Certified correlations of a spin-(2, ½, ½) Heisenberg strip with three sites and one pentagon per cell

Each cell n ∈ ℤ has spins aₙ, bₙ and cₙ of lengths 2, ½ and ½ (ħ = 1), and

H = Σₙ [aₙ·bₙ + aₙ·cₙ + cₙ·aₙ₊₁ + bₙ·bₙ₊₁].

Bound the mean of O = aₙ·cₙ, averaged over n, in every ground state, and then other correlations.

Bounds are rounded outwards (lower ones down, upper ones up). Widths come from the printed bounds.

The spectrum of O runs from −1.5 to 1. A matrix-product state of bond dimension χ = 48 has energy at most U = −3.7921 per cell. A ground state of H is a trial state for H + tΣₙO, so if that operator's energy is at least L(t), then t⟨O⟩ ≥ L(t) − U.

For t = 0.5, that operator is the sum of the translates of

K = 0.5 a₁·b₁ + 0.5 a₂·b₂ + 1.5 a₁·c₁ + c₁·a₂ + b₁·b₂.

The lowest sectors of K begin at −3.917 for total spin 3/2, −4.4675 for 5/2 and −4.005 for 7/2. So ⟨O⟩ ≥ (−4.468 + 3.7921)/0.5 ≥ −1.352.

For t = −0.5, take

K = 0.5 a₁·b₁ + 0.5 a₂·b₂ + 0.5 a₁·c₁ + c₁·a₂ + b₁·b₂.

The lowest sectors of K begin at −2.885 for total spin ½, −3.091 for 3/2 and −3.320 for 5/2. So ⟨O⟩ ≤ (−3.320 + 3.7921)/(−0.5) ≤ −0.944.

Averaged over translations, any state's density matrix on the consecutive sites c₁, a₂, b₂, c₂, a₃, b₃, c₃, a₄ (written c₁…a₄) has equal marginals on its first and last five spins. Minimizing the energy over all such matrices, at round values of t picked with hindsight from the optimization below, gives:

t | L(t) | ⟨O⟩
−0.5 | −3.283 | ≤ −1.018
−0.2 | −3.5736 | ≤ −1.092
−0.1 | −3.6840 | ≤ −1.081
0.1 | −3.9186 | ≥ −1.265
0.2 | −4.0413 | ≥ −1.246
0.5 | −4.426 | ≥ −1.268

With t optimized for each side, and shown rounded, the interval closes as follows. Each row rests on separate certificates, which are not printed. Widths are fractions of the operator's spectral range.

best cluster tried of each length, by L(0) | L(0) | best t (lower, upper) | ⟨O⟩ | width | time
a₁…b₂ | −3.838 | 0.654, −0.3715 | −1.347 to −0.959 | 16% | 0.2 s
a₁…c₂ | −3.838 | 0.68, −0.374 | −1.340 to −0.961 | 15% | 0.2 s
a₁…a₃ | −3.812 | 0.377, −0.275 | −1.280 to −1.030 | 10% | 0.7 s
c₁…a₄ | −3.7993 | 0.21, −0.1694 | −1.246 to −1.094 | 6.1% | 2 s

Without any U, c₁…a₄ allows −1.5 to 1; with U = −2.797 (χ = 1), −1.5 to 0.345; with U = −3.652 (χ = 2), −1.432 to −0.748; with U = −3.7832 (χ = 4), −1.279 to −1.051.

The same method bounds other means. The last two columns, from the density matrix that gives L(0) and from the trial state, are uncertified.

operator | spectral range | proved on c₁…a₄ | width | at L(0) | trial state
aₙ·bₙ | 2.5 | −1.498 to −1.441 | 2.3% | −1.479 | −1.485
aₙ·cₙ | 2.5 | −1.246 to −1.094 | 6.1% | −1.174 | −1.172
bₙ·bₙ₊₁ | 1 | −0.030 to 0.077 | 11% | 0.027 | 0.038
bₙ·cₙ | 1 | 0.160 to 0.206 | 4.6% | 0.185 | 0.189
bₙ·aₙ₊₁ | 2.5 | −0.533 to −0.247 | 11% | −0.389 | −0.411
aₙ·aₙ₊₁ | 10 | 2.592 to 3.087 | 5.0% | 2.854 | 2.839
cₙ·cₙ₊₁ | 1 | 0.180 to 0.220 | 4.0% | 0.202 | 0.194
bₙ·cₙ₊₁ | 1 | 0.072 to 0.134 | 6.2% | 0.105 | 0.097
cₙ·aₙ₊₂ | 2.5 | −0.785 to −0.547 | 9.5% | −0.684 | −0.629

These averages over n have consequences. The spins aₙ and bₙ are entangled for at least some n, as −1.441 < −1, the limit for separable states. The spins aₙ and cₙ are entangled for at least some n, as −1.094 < −1. The sign of ⟨bₙ·bₙ₊₁⟩ stays open.